The equation of state of the t–J model on the cross-linked ladder

Spin-½ electrons move on an infinite one-dimensional lattice with sites A and B in each cell, and the operators c are projected so that no site is doubly occupied. Each cell's bonds, with the far end's cell offset in brackets, are of three types:
  α (legs): A–A(1), B–B(1), with t = 1, J = 0.2
  β (rungs): A–B, with t = 0.5, J = 0.05
  γ (diagonals): A–B(1), B–A(1), with t = 0.5, J = 0.05
Each site has five bonds.

  H = Σ_bonds [−t T_ij + J(S_i·S_j − (1/4) n_i n_j)],

with T_ij = Σ_σ (c†_iσ c_jσ + h.c.), n_i = n_i↑ + n_i↓ and S_i the spin at i. Let e(n) be the ground-state energy per site at n electrons per site. What do bounds on it prove about the chemical potential, the charge gap at n = 1/2 and phase separation?

Bounds are rounded outwards (lower ones down, upper ones up), the lines' intercepts down and trial values Φ up. Percentages come from the printed numbers.

Lower bounds come from Anderson's argument. In a symmetry-averaged state equivalent terms have equal means, so one cell of H − μ Σ n_i has the same mean as any cluster operator h with the same total coefficient for each type of term. That mean is at least the lowest level of h over all particle numbers. All sites are equivalent. The coefficients are optimized on the sites A0 B0 A1 B1 A2, and then on A0 B0 A1 B1 A2 B2 A3 B3 A4 B4, there with T_ij and S_i·S_j allowed on further pairs, in 4 s a point. Sites are named by position, so B1 is site B of cell 1. Upper bounds are from matrix-product states of bond dimension up to 56. The gap between the two is given relative to the energy that the upper bound gains over uncorrelated sites, filled at random.

At n = 1/2, with sites numbered from 1 as listed, the coefficients on five sites, at μ = 0.72, round to
  h = −0.82 T_13 − 0.27 T_24 − 0.91 T_35 − 0.11 T_12 − 0.39 T_34 − 0.23 T_14 − 0.6 T_23 − 0.17 T_45 − 0.04 S_1·S_3 − 0.06 S_2·S_4 + 0.5 S_3·S_5 + 0.02 S_1·S_2 + 0.03 S_3·S_4 − 0.07 S_1·S_4 + 0.22 S_2·S_3 − 0.05 S_4·S_5 − 0.08 n_2 n_4 − 0.02 n_3 n_5 + 0.04 n_1 n_2 − 0.0525 n_3 n_4 − 0.14 n_1 n_4 − 0.015 n_2 n_3 + 0.13 n_4 n_5 − 0.34 n_1 − 0.32 n_2 − 0.19 n_3 − 0.43 n_4 − 0.16 n_5.
With 0, 1, 2, … electrons the lowest levels are about 0.00, −1.84, −2.788, −2.790, −2.790, −2.01. The proved minimum gives e ≥ [−2.7901 + 0.72]/2 ≥ −1.036. A separate certificate, not shown, has less rounded coefficients, and its own minimum over all particle numbers gives −1.035.

The table's other lower bounds, including all those on 10 sites, come from separate certificates that are not shown. Unless stated otherwise, what follows uses the better lower bound in each row. Each certificate holds at every density, as a line of slope μ below e(n).
n | lower bound, 5 sites | lower bound, 10 sites | upper bound | uncorrelated sites | gap | the better bound's line
1/6 | −0.584 | −0.545 | −0.522 | −0.002 | 4.4% | −0.073 − 2.835n
1/4 | −0.800 | −0.732 | −0.701 | −0.004 | 4.4% | −0.296 − 1.744n
1/3 | −0.961 | −0.852 | −0.816 | −0.008 | 4.5% | −0.485 − 1.101n
1/2 | −1.035 | −0.899 | −0.862 | −0.017 | 4.4% | −1.094 + 0.39n
2/3 | −0.850 | −0.747 | −0.711 | −0.031 | 5.3% | −1.665 + 1.377n
3/4 | −0.704 | −0.626 | −0.593 | −0.039 | 6.0% | −1.775 + 1.531n
5/6 | −0.542 | −0.485 | −0.459 | −0.048 | 6.3% | −2.05 + 1.878n
Exactly, e(0) = 0.

Since e is convex, its slopes on either side of n lie between those of any chords to a lower and a higher density. The best chords give:
  n = 1/6: μ ≥ (−0.545 − 0)/(1/6) ≥ −3.27 and μ ≤ (−0.701 + 0.545)/(1/12) ≤ −1.87
  n = 1/4: μ ≥ (−0.732 + 0.522)/(1/12) ≥ −2.52 and μ ≤ (−0.816 + 0.732)/(1/12) ≤ −1.00
  n = 1/3: μ ≥ (−0.852 + 0.701)/(1/12) ≥ −1.82 and μ ≤ (−0.862 + 0.852)/(1/6) ≤ −0.06
  n = 1/2: μ ≥ (−0.899 + 0.816)/(1/6) ≥ −0.50 and μ ≤ (−0.711 + 0.899)/(1/6) ≤ 1.13
  n = 2/3: μ ≥ (−0.747 + 0.862)/(1/6) ≥ 0.69 and μ ≤ (−0.459 + 0.747)/(1/6) ≤ 1.73
  n = 3/4: μ ≥ (−0.626 + 0.711)/(1/12) ≥ 1.02 and μ ≤ (−0.459 + 0.626)/(1/12) ≤ 2.01
  n = 5/6: μ ≥ (−0.485 + 0.711)/(1/6) ≥ 1.35
The charge gap at n = 1/2, the jump of the slope, is at most 1.13 + 0.50 = 1.63. Chords cannot show that it is positive.

If two densities coexist, e is linear between them. That rules out these pairs, and any that enclose them:
  0 and 1/4: mixed with weights 1/3 and 2/3, they have energy at least −0.488, but e(1/6) ≤ −0.522;
  1/6 and 1/3: mixed with weights 1/2 and 1/2, they have energy at least −0.699, but e(1/4) ≤ −0.701;
  1/4 and 1/2: mixed with weights 2/3 and 1/3, they have energy at least −0.788, but e(1/3) ≤ −0.816;
  1/3 and 2/3: mixed with weights 1/2 and 1/2, they have energy at least −0.800, but e(1/2) ≤ −0.862;
  1/2 and 5/6: mixed with weights 1/2 and 1/2, they have energy at least −0.692, but e(2/3) ≤ −0.711.

At a given μ the density minimizes e − μn. A line a + sn and a trial value Φ of e − μn then require a + (s − μ)n ≤ Φ.
  At μ = −2 the state with n = 1/4 reaches −0.201, so n ≥ (−0.201 + 0.073)/(−2.835 + 2) ≥ 0.15 and n ≤ (−0.201 + 0.485)/(−1.101 + 2) ≤ 0.32.
  At μ = −1 the state with n = 1/3 reaches −0.482, so n ≥ (−0.482 + 0.296)/(−1.744 + 1) ≥ 0.25 and n ≤ (−0.482 + 1.094)/(0.39 + 1) ≤ 0.45.
  At μ = 0 the state with n = 1/2 reaches −0.862, so n ≥ (−0.862 + 0.485)/(−1.101) ≥ 0.34 and n ≤ (−0.862 + 1.665)/1.377 ≤ 0.59.
  At μ = 1 the state with n = 2/3 reaches −1.377, so n ≥ (−1.377 + 1.094)/(0.39 − 1) ≥ 0.46 and n ≤ (−1.377 + 1.775)/(1.531 − 1) ≤ 0.75.